Free energy of the spin-½ transverse-field Ising ferromagnet on the sodalite net at T = 3

The infinite sodalite net has sites A to F in each cell (x,y,z). The bonds are A–B, A–C, A–D(1,0,0), A–E(0,0,−1), B–C(0,1,0), B–D, B–F(0,0,−1), C–E, C–F(1,0,0), D–E(0,1,0), D–F, E–F and their translates, where a bare letter means cell 0. Each site has Pauli matrices X, Y, Z, and H is the sum of −XᵢXⱼ over bonds and −Zᵢ over sites. Bound f = −T ln tr e^(−H/T) per site.

Bounds are rounded outwards (lower ones down, upper ones up). Gaps and their scale Δ come from the printed numbers, and Δ is rounded up.

Cover the lattice with copies of a tile of N sites. The product of their Gibbs states gives Nf ≤ −T ln tr e^(−H_tile/T) + ⟨cut bonds⟩ (Gibbs–Bogoliubov). For a lower bound, put bonds related by H's symmetries in one class, and divide each coupling in the tile by the share of its class that the tiles keep. H is then the mean of that tiling's symmetric images, and as f is concave in H, Nf is at least the scaled tile's free energy.

The tile 1 = A, 2 = B, 3 = C, 4 = D, 5 = E, 6 = F has these levels.
even number of ↓: −7.727, −4√2, −3.864 (×4), −2√2 (×4), −2.071, −1.035 (×4), 0 (×2), 1.035 (×4), 2.071, 2√2 (×4), 3.864 (×4), 4√2, 7.727
odd number of ↓: −4 − 2√3, −2 − 2√3 (×2), −4 (×2), −2√3 (×2), −2 (×4), 2 − 2√3 (×2), −4 + 2√3, 0 (×4), 4 − 2√3, −2 + 2√3 (×2), 2 (×4), 2√3 (×2), 4 (×2), 2 + 2√3 (×2), 4 + 2√3
With them unrounded, the trace is e^(2.58) + e^(2.49) + e^(1.89) + 2e^(1.82) + 2e^(4/3) + … ≈ 120.63, and the cut bonds average zero, so f ≤ −2.3963. Scaling 1–2, 1–3, 2–4, 3–5, 4–6, 5–6 by 2 makes the trace e^(4.26) + e^(4.25) + e^(2.60) + 2e^(2.43) + e^(1.94) + … ≈ 296.1, so f ≥ −2.8454.

Now order the sites by z, then y, then x, then letter. Give each a shield, a few earlier sites, and let h be its bonds to earlier sites plus its field. By strong subadditivity, f is at least the mean over sites of ⟨h⟩ − T[S(site and shield) − S(shield)]. Each term alone is at least −T ln λmax(R), where R is e^(−h/T) traced over the site.
A has the earlier neighbour E(0,0,−1), and R = 2.226. Its shield then grows by B(0,−1,0), F(0,0,−1), F(1,0,−1).
B has the earlier neighbours A, F(0,0,−1), and R has eigenvalues 2.112 (×2), 2.582 (×2). Its shield then grows by A(−1,0,0), E(0,1,−1).
C has the earlier neighbours A, B(0,−1,0), and R has eigenvalues 2.112 (×2), 2.582 (×2). Its shield then grows by D(0,−1,0), D(1,−1,0).
D has the earlier neighbours B, A(−1,0,0), and R has eigenvalues 2.112 (×2), 2.582 (×2). Its shield then grows by C(−1,0,0), C.
E has the earlier neighbours C, D(0,−1,0), and R has eigenvalues 2.112 (×2), 2.582 (×2). Its shield then grows by D, C(−1,0,0).
F has the earlier neighbours E, D, C(−1,0,0), and R has eigenvalues 2.226 (×6), 3.218 (×2). Its shield then grows by E(−1,0,0).
So −(1/2) ln(2.226 × 2.582 × 2.582 × 2.582 × 2.582 × 3.218) gives f ≥ −2.89. The Markov entropy decomposition instead minimizes that mean over density matrices that agree wherever their images under H's symmetries overlap, with shields grown to k sites. Its gap to the best tiling's f ≤ −2.3963 is given relative to Δ = 0.547, the most that the best lower bound lets f lie below −T ln 2.
k | unknown averages | f ≥ | gap/Δ | time
1 | 40 | −2.8163 | 77% | 0.4 s
2 | 50 | −2.7365 | 62% | 0.3 s
3 | 164 | −2.6538 | 47% | 1 s
4 | 768 | −2.6257 | 42% | 7 s

These are some uncertified averages in the density matrices that attain those bounds, with a dash where none of them holds the sites.
average | k = 1 | k = 2 | k = 4
⟨XX⟩ on A, B | 0.550 | 0.517 | 0.447
⟨Z⟩ on A | 0.230 | 0.243 | 0.261
⟨XX⟩ on A, B(0,−1,0) | 0.947 | 0.523 | 0.411
⟨XX⟩ on E(0,0,−1), B(0,−1,0) | – | 0.940 | 0.405
⟨XX⟩ on A, F(0,0,−1) | 0.947 | 0.942 | 0.396

With translations as the only lattice symmetry, k = 3 gives −2.6890. For comparison, the high-temperature series −T ln 2 − (3/2)T⁻¹ + (5/12)T⁻³ is no bound. It is set beside the bounds on f here.
T | k = 3 ≥ | tiles ≤ | series
12 | −8.448 | −8.400 | −8.443
6 | −4.428 | −4.323 | −4.407
3 | −2.654 | −2.396 | −2.564
3/2 | −2.161 | −1.603 | −1.916
3/4 | −2.127 | −1.369 | −1.532